The Neumann gap of a polyomino of 18 squares

· · A · · · · · ·
· B C · · D · · ·
· · E F G H I J K
L M N O P Q R · ·

With ∂ψ/∂n = 0 on the boundary of these 18 unit squares, the continuum −∇² has λ₁ = 0. Bound λ₂. Does the Payne–Weinberger bound for convex regions survive?

Bounds are rounded outwards (lower ones down, upper ones up). Widths come from the printed bounds.

Let m be the mean of ψ on a square. Over adjacent pairs, Σ(m − m′)² ≤ ∫|∇ψ|², and the variance within the squares is at most ∫|∇ψ|²/π². Adding the variances between and within them gives 1/λ₂ ≤ 1/a + 1/π², where a is the gap of the squares' graph Laplacian.

Dropping EN, GP, HQ and IR leaves a tree. Join every pair of squares by its path. By Cauchy–Schwarz, 18/a is at most the largest total length of the paths through one link.

link | smaller side | sizes | each side's summed distances to it | total length
FO | LMNOPQR | 7, 11 | 12, 27 | 7×11 + 11×12 + 7×27 = 398
FG | DGHIJK | 6, 12 | 12, 28 | 6×12 + 12×12 + 6×28 = 384
GH | DHIJK | 5, 13 | 7, 40 | 5×13 + 13×7 + 5×40 = 356
EF | ABCE | 4, 14 | 5, 37 | 4×14 + 14×5 + 4×37 = 274
HI | IJK | 3, 15 | 3, 54 | 3×15 + 15×3 + 3×54 = 252
CE | ABC | 3, 15 | 2, 51 | 3×15 + 15×2 + 3×51 = 228
NO | LMN | 3, 15 | 3, 44 | 3×15 + 15×3 + 3×44 = 222
OP | PQR | 3, 15 | 3, 44 | 3×15 + 15×3 + 3×44 = 222
IJ | JK | 2, 16 | 1, 69 | 2×16 + 16×1 + 2×69 = 186
MN | LM | 2, 16 | 1, 59 | 2×16 + 16×1 + 2×59 = 166
PQ | QR | 2, 16 | 1, 59 | 2×16 + 16×1 + 2×59 = 166
JK | K | 1, 17 | 0, 85 | 17 + 85 = 102
LM | L | 1, 17 | 0, 75 | 17 + 75 = 92
QR | R | 1, 17 | 0, 75 | 17 + 75 = 92
AC | A | 1, 17 | 0, 67 | 17 + 67 = 84
BC | B | 1, 17 | 0, 67 | 17 + 67 = 84
DH | D | 1, 17 | 0, 59 | 17 + 59 = 76

So a ≥ 9/199 and λ₂ ≥ 0.0450. The full Laplacian has the diagonal (1, 1, 3, 1, 3, 3, 3, 4, 3, 2, 1, 1, 2, 3, 3, 3, 3, 2). With 0.122 taken off it, the pivots are 0.878, 0.878, 0.600, 0.878, 1.21, 2.05, 2.39, 2.32, 2.45, 1.47, 0.197, 0.878, 0.739, 0.283, −5.73, 3.18, 1.97, 0.014. Only O's is negative, so a > 0.122 and λ₂ ≥ 0.120. From above, try a bilinear ψ with these corner values:

  ·   · −17 −17   ·   ·   ·   ·   ·   ·
  · −16 −16 −16   ·  11  10   ·   ·   ·
  · −16 −14 −10  −1   8  12  17  21  23
−16 −15 −12  −7  −1   6  12  16  21  23
−16 −15 −12  −7  −1   6  12  14   ·   ·

Summed from A to R, ∫|∇ψ|² = (6 + 16 + 136 + 40 + 160 + 360 + 394 + 160 + 124 + 124 + 24 + 6 + 54 + 150 + 216 + 294 + 216 + 64)/6 = 424, ∫ψ² = (9804 + 8656 + 7120 + 3796 + 4240 + 990 + 520 + 3328 + 7372 + 12718 + 17436 + 8652 + 6588 + 3324 + 684 + 372 + 3024 + 6592)/36 = 8768/3 and ∫ψ = −5/4. Without its mean, ψ gives λ₂ ≤ 0.146. On triangles of diameter h, Crouzeix–Raviart elements with Liu's correction, and conforming linear ones, give these lower and upper bounds:

h | edges | lower | upper | width/upper | time
1 | 123 | 0.128 | 0.146 | 12% | 8 ms
1/2 | 462 | 0.1332 | 0.1399 | 4.8% | 20 ms
1/4 | 1788 | 0.1351 | 0.1378 | 2.0% | 40 ms
1/8 | 7032 | 0.1359 | 0.1370 | 0.80% | 0.2 s (also bounding λ₃ to λ₆)

The farthest corners are 9 apart across and 2 in height. For a convex region, Payne and Weinberger would give λ₂ ≥ π²/85 = 0.116. Here it happens to hold, since λ₂ ≥ 0.1359.